Building Bazley's bound for ¹Ag, ³B₂u and ¹B₂u in Li₂H₂⁶⁺ (60° rhombus, R = 0.8 bohr)

Two electrons move in the continuum around fixed nuclei: H(1), Li(1), H(2) and Li(2) go round a rhombus of side R, whose angle at H(1) is 60°, where R = 0.8. In atomic units Ĥ = h₁ + h₂ + 1/r₁₂, with h = −∇²/2 − 1/r_H(1) − 3/r_Li(1) − 1/r_H(2) − 3/r_Li(2). Energies omit the nuclear repulsion, 4·3/0.8 + 9/0.8 + 1/1.386 ≈ 26.972. The point group is D2h, with H(1) at (0.69, 0, 0), Li(1) at (0, 0.40, 0), H(2) at (−0.69, 0, 0) and Li(2) at (0, −0.40, 0). In each of the sectors ¹Ag (totally symmetric), ³B₂u (transforming like y) and ¹B₂u, the levels are E₀ ≤ E₁ ≤ …, with each multiplet counted once. Which configurations carry the lower bound on E₀?

Bounds are rounded outwards (lower ones down, upper ones up). Gaps and percentages come from the printed numbers.

The states of h below −1.46 are counted by the eigenvalues above 1 of its Birman–Schwinger kernel. Expanding that in 2024 Sturmians, with a bound on the rest, shows that eigenvalue number 31 is at most 0.965, so there are only 30: 8×ag + 5×b₂u + 5×b₃u + 5×b₁u + 2×b₁g + 2×b₃g + 2×b₂g + au. Gaussian orbitals |i⟩ approximate those, and 4×ag + b₁g + 2×b₃u + 2×b₂u + b₂g + b₃g + 2×b₁u more, marked °, allow for correlation. Bounds on their residuals prove h ≥ Σ eᵢ|i⟩⟨i| − 1.46(1 − P), where P projects on all 43. These are the main ones used below, with their radius about the centre of charge, their mean inverse distance from each kind of centre (which shows where they sit) and their e:

orbital | √⟨r²⟩ | ⟨1/r_H(1)⟩ | ⟨1/r_Li(1)⟩ | e
1ag | 0.550 | 1.36 | 2.32 | −11.791
1b₂u | 0.702 | 1.15 | 2.30 | −8.470
2ag | 1.3 | 0.98 | 1.04 | −4.763
3ag | 1.3 | 1.02 | 1.04 | −3.974
2b₂u | 1.7 | 0.66 | 0.89 | −3.550
5ag | 2.6 | 0.52 | 0.55 | −2.475
3b₂u | 2.3 | 0.54 | 0.53 | −2.066
4b₂u | 3.1 | 0.40 | 0.49 | −1.979
8ag | 4.2 | 0.33 | 0.35 | −1.516
7b₂u° | 1.6 | 0.94 | 2.11 | −0.548
11ag° | 1.9 | 1.04 | 1.49 | −0.015
12ag° | 0.76 | 1.27 | 3.07 | 4.368

Without repulsion a configuration has its bare energy, the sum of its e. A state with an electron outside P is only known to lie above −11.791 − 1.46 = −13.251, a ceiling on every bound from these orbitals. Bazley's projection restores part of the repulsion: by Cauchy–Schwarz, 1/r₁₂ is at least the operator that is (Q r₁₂ Q)⁻¹ on a set Q of configurations and 0 elsewhere, so that replacement lowers every level. A bound is set either by an eigenvalue of the matrix inside Q or by something left outside. Q starts from the lowest configuration. Each later step adds the lowest one outside if that holds the bound down, and otherwise the one that gains most at that step. The first few give a certificate: with their bare energies D on a diagonal and a rounded matrix M ≥ Q r₁₂ Q, completing squares in D + M⁻¹ − x leaves as many negative ones as there are eigenvalues below x. That is done with the exact M⁻¹ and shown rounded, without terms under 0.0005, and rounding M and x can leave it a little below the table's row for the same configurations. The conclusions use each table's last row, and not these short certificates.

¹Ag has 12·13/2 (ag⊗ag) + 7·8/2 (b₂u⊗b₂u) + 7·8/2 (b₃u⊗b₃u) + 7·8/2 (b₁u⊗b₁u) + 3·4/2 (b₁g⊗b₁g) + 3·4/2 (b₃g⊗b₃g) + 3·4/2 (b₂g⊗b₂g) + 1·2/2 (au⊗au) = 181 configurations. From above, 128 correlated Gaussians give −21.8339, which leaves 1.7481 to recover from bare (1ag)².

added to Q | its bare energy | bound set by | E₀ ≥ | recovered
(1ag)² | −11.791 − 11.791 = −23.582 | Q's matrix | −22.174 | 80.5%
(1b₂u)² | −8.470 − 8.470 = −16.940 | Q's matrix | −22.118 | 83.7%
1ag 2ag | −11.791 − 4.763 = −16.554 | Q's matrix | −22.076 | 86.2%
1ag 11ag° | −11.791 − 0.015 = −11.806 | Q's matrix | −22.060 | 87.1%
1ag 5ag | −11.791 − 2.475 = −14.266 | Q's matrix | −22.044 | 88.0%
1ag 8ag | −11.791 − 1.516 = −13.307 | Q's matrix | −22.028 | 88.9%
1b₂u 2b₂u | −8.470 − 3.550 = −12.020 | Q's matrix | −22.021 | 89.3%
all 181 |  | Q's matrix | −21.920 | 95.1%

For the first three, with x = −22.079:

rows of M | rows of M⁻¹, to four decimals | diagonal of D + M⁻¹ − x
0.711  −0.171  −0.175 | 1.5228  0.2844  0.1947 | 0.0198
−0.171  0.891  0.036 | 0.2844  1.1767  0.0056 | 6.3157
−0.175  0.036  1.316 | 0.1947  0.0056  0.7856 | 6.3106

The quadratic form is about 6.316(v₂ + 0.045v₁ + 0.001v₃)² + 6.311(v₃ + 0.031v₁)² + 0.0010v₁². Outside Q nothing is below 1ag 3ag at −15.765, so E₀ ≥ −22.079, against the table's −22.076.

³B₂u has 12·7 (ag⊗b₂u) + 7·3 (b₃u⊗b₁g) + 7·3 (b₁u⊗b₃g) + 3·1 (b₂g⊗au) = 129 configurations. From above, 128 correlated Gaussians give −19.1168, which leaves 1.1442 to recover from bare 1ag 1b₂u.

added to Q | its bare energy | bound set by | E₀ ≥ | recovered
1ag 1b₂u | −11.791 − 8.470 = −20.261 | Q's matrix | −19.245 | 88.8%
1b₂u 3ag | −8.470 − 3.974 = −12.444 | Q's matrix | −19.230 | 90.1%
1b₂u 2ag | −8.470 − 4.763 = −13.233 | Q's matrix | −19.219 | 91.1%
1ag 2b₂u | −11.791 − 3.550 = −15.341 | Q's matrix | −19.210 | 91.9%
1ag 7b₂u° | −11.791 − 0.548 = −12.339 | Q's matrix | −19.201 | 92.6%
1ag 4b₂u | −11.791 − 1.979 = −13.770 | Q's matrix | −19.194 | 93.3%
1b₂u 12ag° | −8.470 + 4.368 = −4.102 | Q's matrix | −19.188 | 93.8%
all 129 |  | Q's matrix | −19.138 | 98.1%

For the first three, with x = −19.22:

rows of M | rows of M⁻¹, to four decimals | diagonal of D + M⁻¹ − x
0.984  −0.147  −0.138 | 1.0449  0.1015  0.0962 | 0.0039
−0.147  1.431  0.087 | 0.1015  0.7113  −0.0340 | 7.4873
−0.138  0.087  1.407 | 0.0962  −0.0340  0.7223 | 6.7093

The quadratic form is about 7.487(v₂ + 0.014v₁ − 0.005v₃)² + 6.709(v₃ + 0.014v₁)² + 0.0011v₁². Outside Q nothing is below 1ag 2b₂u at −15.341, so E₀ ≥ −19.22, against the table's −19.219.

¹B₂u has 12·7 (ag⊗b₂u) + 7·3 (b₃u⊗b₁g) + 7·3 (b₁u⊗b₃g) + 3·1 (b₂g⊗au) = 129 configurations. From above, 128 correlated Gaussians give −18.2773, which leaves 1.9837 to recover from bare 1ag 1b₂u.

added to Q | its bare energy | bound set by | E₀ ≥ | recovered
1ag 1b₂u | −11.791 − 8.470 = −20.261 | Q's matrix | −18.701 | 78.6%
1ag 2b₂u | −11.791 − 3.550 = −15.341 | Q's matrix | −18.659 | 80.8%
1ag 7b₂u° | −11.791 − 0.548 = −12.339 | Q's matrix | −18.626 | 82.4%
1ag 4b₂u | −11.791 − 1.979 = −13.770 | Q's matrix | −18.596 | 83.9%
1b₂u 2ag | −8.470 − 4.763 = −13.233 | Q's matrix | −18.571 | 85.2%
1b₂u 12ag° | −8.470 + 4.368 = −4.102 | Q's matrix | −18.552 | 86.2%
1b₂u 3ag | −8.470 − 3.974 = −12.444 | Q's matrix | −18.542 | 86.7%
all 129 |  | Q's matrix | −18.421 | 92.8%

For the first three, with x = −18.63:

rows of M | rows of M⁻¹, to four decimals | diagonal of D + M⁻¹ − x
0.642  −0.183  −0.110 | 1.6476  0.2072  0.1806 | 0.0166
−0.183  1.676  −0.253 | 0.2072  0.6409  0.1429 | 3.9299
−0.110  −0.253  1.294 | 0.1806  0.1429  0.8161 | 7.1071

The quadratic form is about 7.107(v₃ + 0.025v₁ + 0.020v₂)² + 3.927(v₂ + 0.052v₁)² + 0.0015v₁². Outside Q nothing is below 1ag 3b₂u at −13.857, so E₀ ≥ −18.63, against the table's −18.626.

Taking out of the full Q every configuration with an orbital of one symmetry lowers the bounds by:

orbitals | ¹Ag | ³B₂u | ¹B₂u
ag | 1.662 (to bare (1ag)²) | 1.123 (to bare 1ag 1b₂u) | 1.840 (to bare 1ag 1b₂u)
b₂u | 0.089 | 1.123 (to bare 1ag 1b₂u) | 1.840 (to bare 1ag 1b₂u)
b₃u | 0.030 | 0.006 | 0.027
b₁u | 0.025 | 0.005 | 0.023
b₁g | 0.003 | 0.006 | 0.027
b₃g | 0.003 | 0.005 | 0.023
b₂g | 0.001 | under 0.001 | under 0.001
au | under 0.001 | under 0.001 | under 0.001

The full bounds took 59 s. In the vector that attains each (uncertified), the slack comes from the projected repulsion and from replacing h by e. Those two parts reach from the unrounded bound up to that vector's own true energy, and so need not add up to the gap to the Gaussians' upper bound. That gap is also given relative to the ionization energy (the ion's ground energy, from a separate trial function, less this level's upper bound: −11.788 + 21.833 = 10.045 for ¹Ag, −11.788 + 19.116 = 7.328 for ³B₂u, −11.788 + 18.277 = 6.489 for ¹B₂u).

sector | leading weights | true − projected repulsion | ⟨h₁ + h₂⟩ − bare | gap
¹Ag | (1ag)² 0.992, (1b₂u)² 0.0034, 1ag 2ag 0.0023 | 1.6871 − 1.6015 = 0.0856 | 0.0083 | 0.0861 (0.86%)
³B₂u | 1ag 1b₂u 0.997, 1ag 2b₂u 0.00078, 1b₂u 2ag 0.00037 | 1.1191 − 1.1063 = 0.0128 | 0.0087 | 0.0212 (0.29%)
¹B₂u | 1ag 1b₂u 0.988, 1ag 2b₂u 0.0063, 1ag 7b₂u° 0.0017 | 1.9040 − 1.7601 = 0.1439 | 0.0160 | 0.1437 (2.2%)